Replacing the long-range repulsion in a C₁₂H₁₂ hydrocarbon with one hexagon by a short-range lower bound

The molecule is C₁₂H₁₂, with the SMILES C=CC=C1C=CC=C(C=C)C1=C. Its 12 carbons, numbered in that order, have one π orbital each, and the 12 bonds are 1–2–…–10, 11–12, 4–11 and 8–11. The Hamiltonian is H = −Σ tᵢⱼhᵢⱼ + U Σ nᵢ↑nᵢ↓ + Σ Vᵢⱼ(nᵢ − 1)(nⱼ − 1), where hᵢⱼ = Σσ (c†ᵢσ cⱼσ + h.c.) hops along a bond. The hopping tᵢⱼ is 2.2 eV on 2–3, 4–5, 4–11, 6–7, 8–9 and 8–11, and 2.6 eV on the other bonds, with U = 11.26 eV. The geometry is idealized as flat, with bonds of 1.4 Å, regular rings, radial bonds from the rings and 120° angles in the chains; 1–2–3–4, 2–3–4–11 and 11–8–9–10 are trans. The last sum has each pair of atoms once. At r Å apart, Vᵢⱼ is Ohno's form U/√(1 + (Ur/14.4)²) rounded to 0.01 eV, which at the shortest distances gives 7.59 eV at 1.40 Å, 5.25 eV at 2.425 Å and 4.68 eV at 2.80 Å.

E₀ is the lowest energy of this finite Pariser–Parr–Pople model with 12 π electrons. How much of the repulsion can a short-range model keep, while staying below it as an operator?

Bounds are rounded outwards (lower ones down, upper ones up), and the uniform repulsion W is rounded down. Errors come from the printed numbers.

Up to one-body terms the repulsion is ½Σᵢⱼ Vᵢⱼnᵢnⱼ, with Vᵢᵢ = U. Some of its rows are:
atom 1: 11.26, 7.59, 5.25, 3.67, 3.28, 2.51, 2.20, 2.31, 1.95, 1.67, 2.87, 2.77
atom 2: 7.59, 11.26, 7.59, 5.25, 4.68, 3.28, 2.77, 2.87, 2.31, 1.95, 3.67, 3.28
atom 3: 5.25, 7.59, 11.26, 7.59, 5.25, 3.67, 3.28, 3.67, 2.87, 2.31, 5.25, 4.68
atom 4: 3.67, 5.25, 7.59, 11.26, 7.59, 5.25, 4.68, 5.25, 3.67, 2.87, 7.59, 5.25
atom 5: 3.28, 4.68, 5.25, 7.59, 11.26, 7.59, 5.25, 4.68, 3.28, 2.77, 5.25, 3.67
atom 6: 2.51, 3.28, 3.67, 5.25, 7.59, 11.26, 7.59, 5.25, 3.67, 3.28, 4.68, 3.28

Put xᵢ = nᵢ − 1, so that Σxᵢ = 0; all eigenvalues below are on such neutral vectors. If V − W is positive semidefinite on them, dropping ½x·(V − W)x can only lower the energy. This is Onsager's argument, and it leaves the repulsion W and a one-body potential. The simpler model's ground state, tried in the full H, also gives an upper bound. A uniform on-site W can be as large as V's least eigenvalue, 1.617 eV, whose charge pattern is (0.02, −0.10, 0.21, −0.45, 0.29, −0.24, 0.29, −0.45, 0.20, −0.08, 0.49, −0.18). With W = 1.61 eV, the dropped term's mean in H's numerical ground state is spread over V's eigenvectors as follows.

eigenvalue v | ⟨x²⟩ along it | ½(v − 1.61)⟨x²⟩
1.617 | 0.7532 | 0.003
2.175 | 0.6412 | 0.181
2.609 | 0.6069 | 0.303
2.877 | 0.5741 | 0.364
3.665 | 0.5639 | 0.579
4.601 | 0.4667 | 0.698
5.635 | 0.2960 | 0.596
7.092 | 0.1954 | 0.536
11.344 | 0.1210 | 0.589
12.885 | 0.1012 | 0.571
19.550 | 0.0507 | 0.455

A small semidefinite program then chooses, for each of three ranges, a W that is positive semidefinite on neutral vectors and makes that mean nearly least, and V − W ⪰ 0 is checked exactly after rounding. The longest-ranged W is not shown. The table has each entry where some W isn't 0.

atom or pair | V | W on-site | W up to one bond
1 | 11.26 | 5.71 | 6.12
2 | 11.26 | 0.07 | 4.45
3 | 11.26 | 3.10 | 4.14
4 | 11.26 | 0.75 | 3.86
5 | 11.26 | 2.17 | 4.62
6 | 11.26 | 2.18 | 5.39
7 | 11.26 | 1.34 | 4.63
8 | 11.26 | 1.74 | 4.07
9 | 11.26 | 0.43 | 4.74
10 | 11.26 | 5.21 | 6.20
11 | 11.26 | 0.42 | 3.29
12 | 11.26 | 4.48 | 5.10
1–2 | 7.59 | 0 | 2.02
2–3 | 7.59 | 0 | 1.09
3–4 | 7.59 | 0 | 1.28
4–5 | 7.59 | 0 | 1.26
4–11 | 7.59 | 0 | 1.18
5–6 | 7.59 | 0 | 1.92
6–7 | 7.59 | 0 | 1.98
7–8 | 7.59 | 0 | 1.30
8–9 | 7.59 | 0 | 1.36
8–11 | 7.59 | 0 | 1.24
9–10 | 7.59 | 0 | 2.09
11–12 | 7.59 | 0 | 0.94

Each interacting model's energy is certified by Barta's inequality in Lieb's cone of spin-reflection-positive states, in about 4.7 s. The best determinant found, which breaks spin symmetry with |n↑ − n↓| up to 0.45, gives −24.629 eV, which is 1.851 eV above the last row's upper bound. Errors are measured from that bound, as shares of this correlation energy.

W | largest eigenvalue of V − W | dropped term's mean in H's state | Σ⟨nᵢ↑nᵢ↓⟩ in the simpler model | E₀ ≥ | E₀ ≤ | lower bound's error
none (Hartree) | 19.55 | 8.392 | 3.00 | −36.802 | −24.272 | 558%
uniform on-site | 17.94 | 4.875 | 2.67 | −32.240 | −25.346 | 311%
on-site | 17.37 | 3.618 | 2.48 | −30.726 | −25.657 | 229%
up to one bond | 12.18 | 1.491 | 2.34 | −28.107 | −26.321 | 88%
up to two bonds | 8.72 | 0.931 | 2.27 | −27.473 | −26.410 | 54%
all of V | 0.00 | 0.000 | 2.19 | −26.481 | −26.480 | –

Cutting V off in the fluctuations x, while keeping the one-body potential, isn't safe. Taking U alone or U and the bonds' Vᵢⱼ as W leaves least eigenvalues of −9.64 and −11.33 eV in V − W, and gives energies of about −15.297 and −35.464 eV, the first of which is above E₀.